Three different atoms in a one-dimensional trap

Atoms A, B and C of masses 3, 1 and 2 move on a continuous line, each in a harmonic trap with ħ = ω = 1. Pairs repel by gδ(x − x′), with g(AB) = 2, g(AC) = 3 and g(BC) = 3. E is the second level of even parity of the internal motion, without the centre of mass's ½.

Bounds are rounded outwards (lower ones down, upper ones up). Gaps come from the printed numbers.

In mass-scaled coordinates this is a plane oscillator, where a pair of reduced mass μ makes a δ line of strength γ = g√μ: 2√(3/4) = 1.7321 for AB, 3√(6/5) = 3.2863 for AC and 3√(2/3) = 2.4495 for BC. Each ordering fills a wedge of angle φ, with cos²φ = (3/4) × (6/5)/3² = 1/10 (71.57°) for BAC, cos²φ = (3/4) × (2/3)/1² = 1/2 (45.00°) for ABC and cos²φ = (6/5) × (2/3)/2² = 1/5 (63.43°) for ACB. Free levels are 1, 3, 3, 3, 5, 5, 5, 5, …, and hard cores on all three pairs give 1 + 180°/63.43° in ACB, so 3 ≤ E ≤ 3.838.

In the free states with (2, 0), (1, 1) and (0, 2) quanta along and across AB, √π V = 1.7321 × [[1, 0, 0], [0, 0, 0], [0, 0, 1/2]] + 3.2863 × [[83/200, −0.1485, 27/200], [−0.1485, 27/100, 0.3606], [27/200, 0.3606, 163/200]] + 2.4495 × [[3/8, −0.1768, 3/8], [−0.1768, 3/4, −0.1768], [3/8, −0.1768, 3/8]] ≈ [[4.014, −0.921, 1.362], [−0.921, 2.724, 0.752], [1.362, 0.752, 4.463]], with eigenvalues 1.600, 3.982 and 5.619, so first order estimates 3 + 1.600/√π = 3.903, beyond even the hard-core value.

Weinstein weakens each line by letting it act on only n Hermite modes. With G their free resolvent, each negative eigenvalue of 1/γ + G(ε) is a level lifted above ε. Take ε = 3.17 and the mode exp(−x²/2), which leaves 2.67 for the motion across. On one line G = Γ(−1.085)/2Γ(−0.585) = −1.5690. Between lines √π G = Σⱼ C(2j, j) 4⁻ʲ cos²ʲφ/(2j + 1 − ε):
AB and AC: −1/2.17 − (1/20)/0.17 + (3/800)/1.83 + (1/3200)/3.83 + 2.73×10⁻⁵/5.83 + …, so the whole series gives G = −0.4247
AB and BC: −1/2.17 − (1/4)/0.17 + (3/32)/1.83 + (5/128)/3.83 + (35/2048)/5.83 + …, so G = −1.0525
AC and BC: −1/2.17 − (1/10)/0.17 + (3/200)/1.83 + (1/400)/3.83 + (7/16000)/5.83 + …, so G = −0.5868.
On AB, AC and BC, 1/γ + G = [[0.5774 − 1.5690, −0.4247, −1.0525], [−0.4247, 0.3043 − 1.5690, −0.5868], [−1.0525, −0.5868, 0.4082 − 1.5690]], with eigenvalues −2.54, −0.865 and −0.013. Of four free levels under 3.17, one can stay, so E ≥ 3.17. At 3.22, [[−0.604, −0.381, −0.857], [−0.381, −0.877, −0.505], [−0.857, −0.505, −0.773]] lifts two of four, too few.

Rayleigh–Ritz with polynomials in each wedge's polar coordinates gives upper bounds. Gaps are relative to the shift from 3, about 0.442.
n | trial functions | lower | upper | gap | time
1 | hard cores | 3.17 | 3.84 | 152% | 0.10 s
2 | 19 | 3.440 | 3.465 | 5.7% | 0.12 s
4 | 61 | 3.44228 | 3.44247 | 0.043% | 0.14 s
8 | 127 | 3.442412 | 3.442449 | 0.0084% | 0.20 s
16 | 271 | 3.4424385 | 3.4424485 | 0.0023% | 0.37 s
32 | 433 | 3.4424453 | 3.4424485 | 0.00072% | 1.1 s
So 3.4424453 ≤ E ≤ 3.4424485. Eight modes give 3.381 without AB (whose trial ⟨V⟩ is 0.030), 3.393 without AC (whose trial ⟨V⟩ is 0.021) and 3.162 without BC (whose trial ⟨V⟩ is 0.161).

The same methods enclose the other low levels of this symmetry.
level | free | bounds (lower at n = 8) | all cores hard
lowest | 1 | [2.7615, 2.7630] | 1 + 180°/71.57° ≈ 3.515 in BAC
third | 3 | [4.073501, 4.073580] | 1 + 180°/45.00° ≈ 5.000 in ABC
fourth | 3 | [4.6216, 4.6263] | 3 + 180°/71.57° ≈ 5.515 in BAC
fifth | 5 | [5.393526, 5.393597] | 3 + 180°/63.43° ≈ 5.838 in ACB
sixth | 5 | [5.514749, 5.514778] | 1 + 360°/71.57° ≈ 6.030 in BAC

Scaling all couplings:
g(AB), g(AC), g(BC) | lower at n = 16 | upper
0.2, 0.3, 0.3 | 3.0823035 | 3.0823037
1, 1.5, 1.5 | 3.2990686 | 3.2990724
4, 6, 6 | 3.583035 | 3.583050
20, 30, 30 | 3.7762338 | 3.7762378